Ca¹⁸⁺, lowest ³S state: finding a lower bound with a short, complete proof

Electrons 1 and 2 move around a fixed nucleus of charge 20. Their distances from it are a and b, and from each other u, and ∇ acts on the coordinates of both. E is the lowest level with orbital angular momentum 0 whose spatial wave function is antisymmetric in 1 and 2. In units of 1/20 bohr and 400 hartree
  H = −∇²/2 + V, with V = −1/a − 1/b + 1/(20u).
A large variational calculation gives a computed E, which guides the searches but is not used in the proofs. The task is to prove a lower bound without a basis set, and to find an upper bound.

Use Hylleraas's coordinates s = a + b, t = a − b and u. Let p = ab, and let c = (a² + b² − u²)/(2ab) be the cosine of the angle at the nucleus. So V = 1/(20u) − s/p, and the configurations are |t| ≤ u ≤ s. The lowest state is unique and has no nodes beyond those that its symmetry forces, so it is χ times a function of s, t and u that is even in t, where χ = st. As ∇²χ = 0, ∇²(χf) = χΔf, where Δf = ∇²f + 2∇χ·∇f/χ. Then
  |∇s|² = 2, |∇t|² = 2, |∇u|² = 2, ∇s·∇t = 0, ∇s·∇u = s(1 − c)/u, ∇t·∇u = t(1 + c)/u, Δs = 4/s + 2s/p, Δt = 4/t − 2t/p, Δu = 8/u.

The local energy of φ = χ exp(−S) is
  W = Hφ/φ = V + ΔS/2 − |∇S|²/2.
For any state ψ of this form, integration by parts gives ⟨ψ|H − W|ψ⟩ = ∫|∇ψ − ψ∇φ/φ|²/2 ≥ 0, so E ≥ inf W (Barta's inequality). Here S must be finite inside the region. It may have cusps, but no kink across a surface, which would add a delta function to W. To be checked by hand, the proof must be short, so allow at most 40 terms in the numerator of W minus a constant, as one fraction in s, t and u. Limits are for ε → 0⁺. Proved bounds are rounded outwards, the window comes from the printed bounds, and its percentage is rounded up.

A beam search adds simple terms to S one at a time, within that limit, with constants sized from the variational calculation. At each step it keeps up to three forms of S, judged by their gap to the computed E and the length of the numerator, and in all it tries about 130. The steps below retrace the winning form, and show in hindsight that all but the last fall short of the final bound. Each new term is compared with others that are picked afterwards, from those that do clearly worse, or from the best few of those that are too long for the search.

Start with S = αs, for which
  W = 2α/s + 1/(20u) − α² + (α − 1)s/p.
A search over simple configurations finds a few that bound inf W from above.
  At s = 2 + ε, t = 2, u = 2 (electron 2 at the nucleus, in line on the same side of the nucleus), εW tends to C₁ = 2α − 2, which must not be negative.
  At s = 2/ε, t = 0, u = 1/ε (both far away, 60° apart as seen from the nucleus), W tends to W₁ = −α².
So inf W ≤ W₁ + C₁ = −α² + 2α − 2 = −1 − (α − 1)². Whatever the coefficients, that is at most −1.

Some candidates for a term βf, with all the coefficients optimized (computed):
  f | terms in the numerator | best β | inf W
  t²u/s² | 17 | −0.048 | −0.85
  t⁴/s³ | 12 | −0.028 | −0.83
  u² | 10 | no gain (meaning under about 1% of what is left to gain)
  st²/(s² + t²) | 14 | −0.23 | −0.86
  t⁴/(20 + s)⁴ | 64 | no gain
  t²/s | 8 | −0.085 | −0.72
Another candidate within the limit, ln(10 + a) + ln(10 + b), does better at this step. But the winning form has f = t²/s, for which Δf = 12/s − 6t²/(sp), so that S = αs + βt²/s and
  W = 2(α + 3β)/s + 1/(20u) + (α − 1)s/p − 3βt²/(sp) − 4β²t²/s² − (α − βt²/s²)².
A search over simple configurations finds a few that bound inf W from above.
  At s = 2ε, t = ε, u = ε (both at the nucleus, in line on the same side of the nucleus), εW tends to C₁ = 11α/3 + β − 157/60, which must not be negative.
  At s = 1/ε + 2, t = 1/ε, u = 1/ε + 2 (electron 1 far away, in line on opposite sides of the nucleus), W tends to W₁ = −α² + 2αβ − 5β² + α − 3β − 1.
So inf W ≤ W₁ + C₁/4 = −α² + 2αβ − 5β² + 23α/12 − 11β/4 − 397/240 = −997/1440 − (24α − 24β − 23)²/576 − (48β + 5)²/576. Whatever the coefficients, that is at most −0.692.

Some candidates for a term γf, with all the coefficients optimized (computed):
  f | terms in the numerator | best γ | inf W
  1/(30 + s + u) | 83 | −44 | −0.679
  ln(50 + s² + t²) | 32 | no gain
  ln(10 + s + u) | 38 | 0.51 | −0.679
  ln(3 + s) | 20 | 0.64 | −0.651
  t²/(3 + s)² | 44 | no gain
Another candidate within the limit, ln(10 + a) + ln(10 + b), does better at this step. But the winning form has f = ln(3 + s), for which Δf = 4/(s(3 + s)) + 2s/(p(3 + s)) − 2/(3 + s)², so that S = αs + βt²/s + γ ln(3 + s).
The optimum has α ≈ 0.650, β ≈ −0.120 and γ ≈ 0.639. To leave room to round the coefficients, aim for E ≥ −0.655. No short proof of that is found, so settle for E ≥ −0.66. The best bound proved along the way is E ≥ −0.655, with S = 16s/25 − 3t²/(25s) + 16 ln(3 + s)/25, but its proof is not short enough to check by hand.

Round the coefficients to fractions one at a time, optimizing the rest again. Repeat with larger denominators, and keep the shortest proof found. With S = 13s/20 − 7t²/(60s) + 13 ln(3 + s)/20,
  ∂S/∂s = 13/20 + 7t²/(60s²) + 13/(20(3 + s)) = (156s² + 21t² + 39s³ + 7st²)/(60s²(3 + s))
  ∂S/∂t = −7t/(30s)
  ∂S/∂u = 0
  ΔS = 6/(5s) + 13s/(10p) + 7t²/(10sp) + 13/(5s(3 + s)) + 13s/(10p(3 + s)) − 13/(10(3 + s)²)
Multiply W + 0.66 by D = 3600s⁴u(3 + s)²(s² − t²), which is positive, one part at a time:
  D(V + 0.66) = 1620s⁶ − 129600s⁵u − 1620s⁴t² + 1080s⁷ − 65016s⁶u − 1080s⁵t² − 21384s⁴t²u + 180s⁸ − 144s⁷u − 180s⁶t² − 14256s⁵t²u + 2376s⁸u − 2376s⁶t²u
  DΔS/2 = 145800s⁵u + 11880s³t²u + 80820s⁶u + 14940s⁴t²u + 11520s⁷u + 2880s⁵t²u
  D|∇S|²/2 = u(156s² + 21t² + 39s³ + 7st²)²(s² − t²) + 196s²t²u(3 + s)²(s² − t²)
    = 24336s⁶u − 16020s⁴t²u − 7875s²t⁴u − 441t⁶u + 12168s⁷u − 7170s⁵t²u − 4704s³t⁴u − 294st⁶u + 1521s⁸u − 779s⁶t²u − 693s⁴t⁴u − 49s²t⁶u
  N = D(W + 0.66) = 1620s⁶ + 16200s⁵u − 1620s⁴t² + 11880s³t²u + 1080s⁷ − 8532s⁶u − 1080s⁵t² + 9576s⁴t²u + 7875s²t⁴u + 441t⁶u + 180s⁸ − 792s⁷u − 180s⁶t² − 4206s⁵t²u + 4704s³t⁴u + 294st⁶u + 855s⁸u − 1597s⁶t²u + 693s⁴t⁴u + 49s²t⁶u
W is lowest near s = 8.7, t = 7.1, u = 8.7, so try simple squares, including some that are small there, along with factors that can't be negative in any configuration, and choose among them by linear programming:
  N = 2su(130s² + 75t² + 35s³ + 29st²)(8s − 3s² + 3t²)² + 2su(3t² − 2s²)²(51 + 23s)(s² − t²) + 6st⁴u(23 + 3s)(s² − t²) + u(200 + 41s²)(s² − t²)³ + 180s³(9 + 6s + s²)(s − u)(s² − t²) + 1180s⁵u + 660s³t²u + 348s⁶u + 104s⁴t²u + 75s²t⁴u + 641t⁶u
In the final forms, every term is a product of squares and of factors that are nonnegative in the allowed ranges, so W ≥ −0.66 everywhere, and E ≥ −0.66.

For an upper bound, try ψ = χP exp(−S), with S = αs and P a polynomial. With the parameters optimized (computed), a constant polynomial gives −0.5936.
For one more term in it, nine candidates are tried. The best, and a few of those that do clearly worse, would give:
  s²: −0.5936
  u: −0.5977
  su: −0.5974
  t²: −0.6151
  st²: −0.6136
Keep t².

Take S = 7s/9 and P = 28 + t². By the variational principle E ≤ ⟨WP² + |∇P|²/2⟩/⟨P²⟩, where ⟨X⟩ is the mean of X with weight |χ|² exp(−2S). Here
  W = V + ΔS/2 − |∇S|²/2 = 14/(9s) + 1/(20u) − 49/81 − 2s/(9p)
  P² = 784 + 56t² + t⁴
  |∇P|²/2 = 4t²
The volume element times |χ|² is proportional to s²t²u(s² − t²), with t from 0 to u, u from 0 to s and s from 0 to ∞. Every integral is then a sum of ∫sˡtᵐuⁿ exp(−ks) = (l + m + n + 2)!/((m + 1)(m + n + 2)kˡ⁺ᵐ⁺ⁿ⁺³). This gives ⟨1/s⟩ = 14/81, ⟨1/u⟩ = 49/216, ⟨s/p⟩ = 98/81, ⟨t²/s⟩ = 15/7, ⟨t²/u⟩ = 585/224, ⟨st²/p⟩ = 135/7, ⟨t²⟩ = 1485/98, ⟨t⁴/s⟩ ≈ 53.13, ⟨t⁴/u⟩ ≈ 62.10, ⟨st⁴/p⟩ ≈ 584.5 and ⟨t⁴⟩ ≈ 444.0.
With the exact means, ⟨P²⟩ ≈ 2076.6 and ⟨WP² + |∇P|²/2⟩ ≈ −1276.9, which proves E ≤ −0.6148.

Together, −0.66 ≤ E ≤ −0.6148, a window of 0.0452. The continuum for this symmetry starts at −0.5, so the state is bound, and the window is at most 40% of its binding energy.